Bose–Bose mixture on the triangular bilayer at filling 1/2 + 1/2

Each site of the infinite triangular bilayer (one layer directly above the other) holds any number of bosons a and b, with n = n_a + n_b. A site has 6 in-plane bonds and 1 interlayer bond.
H = −Σ_in-plane K_ij − ½ Σ_interlayer K_ij + Σ u_i, with K_ij = a_i†a_j + b_i†b_j + h.c. and u = 10n_a(n_a − 1) + 10n_b(n_b − 1) + 10n_a n_b.
Bound e, the lowest energy per site at mean density ⟨n_a⟩ = 1/2 and ⟨n_b⟩ = 1/2.

Bounds and percentage ranges are rounded outwards (lower ends down, upper ends up). Gaps and other percentages come from the printed numbers.

Anderson's bound writes H as a sum of overlapping cluster Hamiltonians h, each at least its lowest level. Single bonds need no chemical potential here. Each h conserves N = Σ n, so small N can be diagonalized (levels at or near the minimum are rounded down, to certified floors). For the tail of large N, h is bounded by a sum of one-site floors, since ±K_ij ≤ n_i + n_j, and minimizing over the composition gives u ≥ (15/2)n² − 10n.
An in-plane bond has h = −K₁₂ + (2/13)(u₁ + u₂). On |a, b⟩, |ab, 0⟩ (symmetrized) it is [0, −2; −2, 20/13]. For N = 0…3 the lowest levels, with their (N_a, N_b), are 0, −1 (1, 0), −1.3736 (1, 1), −0.526 (2, 1). For whole n the floor is (15/13)n² − (33/13)n ≥ n − 32/13 on each end, so h ≥ N − 64/13, which is at least −0.9231 from N = 4 on.
An interlayer bond has 1/2 times the h of an in-plane bond.
So e ≥ 3 × (−1.3736) + 1/2 × (−0.6868) ≥ −4.465.

Trial states bound e from above. The best Gutzwiller product of one-site states that was found has probabilities P(0), P(1), … ≈ 0.193, 0.624, 0.174, 0.009, <0.001, … with |⟨a⟩| = 0.61 and |⟨b⟩| = 0.61. From its unrounded amplitudes, on-site energy 2.556 and hopping −4.869 give e ≤ −2.313. Products of clusters of 2 sites, holding 1/6 of the in-plane bonds, give −2.330. Those of 3 sites, holding 1/3 of the in-plane bonds, give −2.352.

In the table, a cluster's bonds first have equal weights within a class, each with its share of its ends. Then each u, n_a, n_b and bond gets its own weight. The chemical potential is optimized for every entry. Sectors up to the listed N (lower for a row's smaller clusters) are certified one by one, on symmetric states, which hold the lowest level by Perron–Frobenius. Gaps from the reweighted bounds to −2.352 are relative to T = 4.88, the size of the hopping energy in the cluster product.
clusters | sites | N ≤ | states in the largest sector | e ≥ (equal) | e ≥ (reweighted) | gap | seconds
bonds | 2, 2 | 18 | 50 | −4.465 | −4.465 | 43% | 2
pairs of adjacent bonds of one class + interlayer bonds | 3, 2 | 7 | 78 | −3.640 | −3.605 | 26% | 0.6
triangles + interlayer bonds | 3, 2 | 7 | 28 | −3.583 | −3.577 | 25% | 0.4
two triangles on one bond + interlayer bonds | 4, 2 | 8 | 349 | −3.377 | −3.348 | 20% | 2

Once averaged over the lattice's symmetries, a state has the same ⟨n⟩, ⟨u⟩ and ⟨K⟩ throughout each class, and reweighting exploits that. The optimum of the equally weighted two triangles on one bond + interlayer bonds has these uncertified averages:
part | averages | its best share of the class's u or K
α: 2 sites of degree 2 | ⟨n⟩ = 1.00, ⟨u⟩ = 2.01 | 0.25
β: 2 sites of degree 3 | ⟨n⟩ = 1.00, ⟨u⟩ = 2.20 | 0.71
4 in-plane bonds α–β | ⟨K⟩ = 1.67 | 0.67
1 in-plane bond β–β | ⟨K⟩ = 1.65 | 0.33
γ: 2 sites of degree 1 | ⟨n⟩ = 1.00, ⟨u⟩ = 1.60 | 0.04
1 interlayer bond γ–γ | ⟨K⟩ = 1.87 | 1.00
After reweighting, ⟨u⟩ = 2.07 on sites, ⟨K⟩ = 1.64 on in-plane bonds and ⟨K⟩ = 1.97 on interlayer bonds. Leaving the weights of n, of u or of the bonds unoptimized gives −3.359, −3.376 or −3.361. With all weights free, also making equivalent sites agree on every P(n) up to n = 4 gives −3.327. Thus −3.327 ≤ e ≤ −2.352, and the Gutzwiller bound is too high by 0.79% to 21% of T.

With the hopping scaled by s, using reweighted two triangles on one bond + interlayer bonds:
s | e ≥ | Gutzwiller e ≤
1/4 | −0.214 | 0.000
1/2 | −0.941 | −0.275
3/4 | −2.050 | −1.171
5/4 | −4.740 | −3.583
3/2 | −6.186 | −4.933
2 | −9.181 | −7.779
As e is concave in s, the true hopping energy at s = 1 is at least (−9.181 + 2.352)/1 = −6.829 and at most (−2.352 + 0.214)/0.75 < −2.850.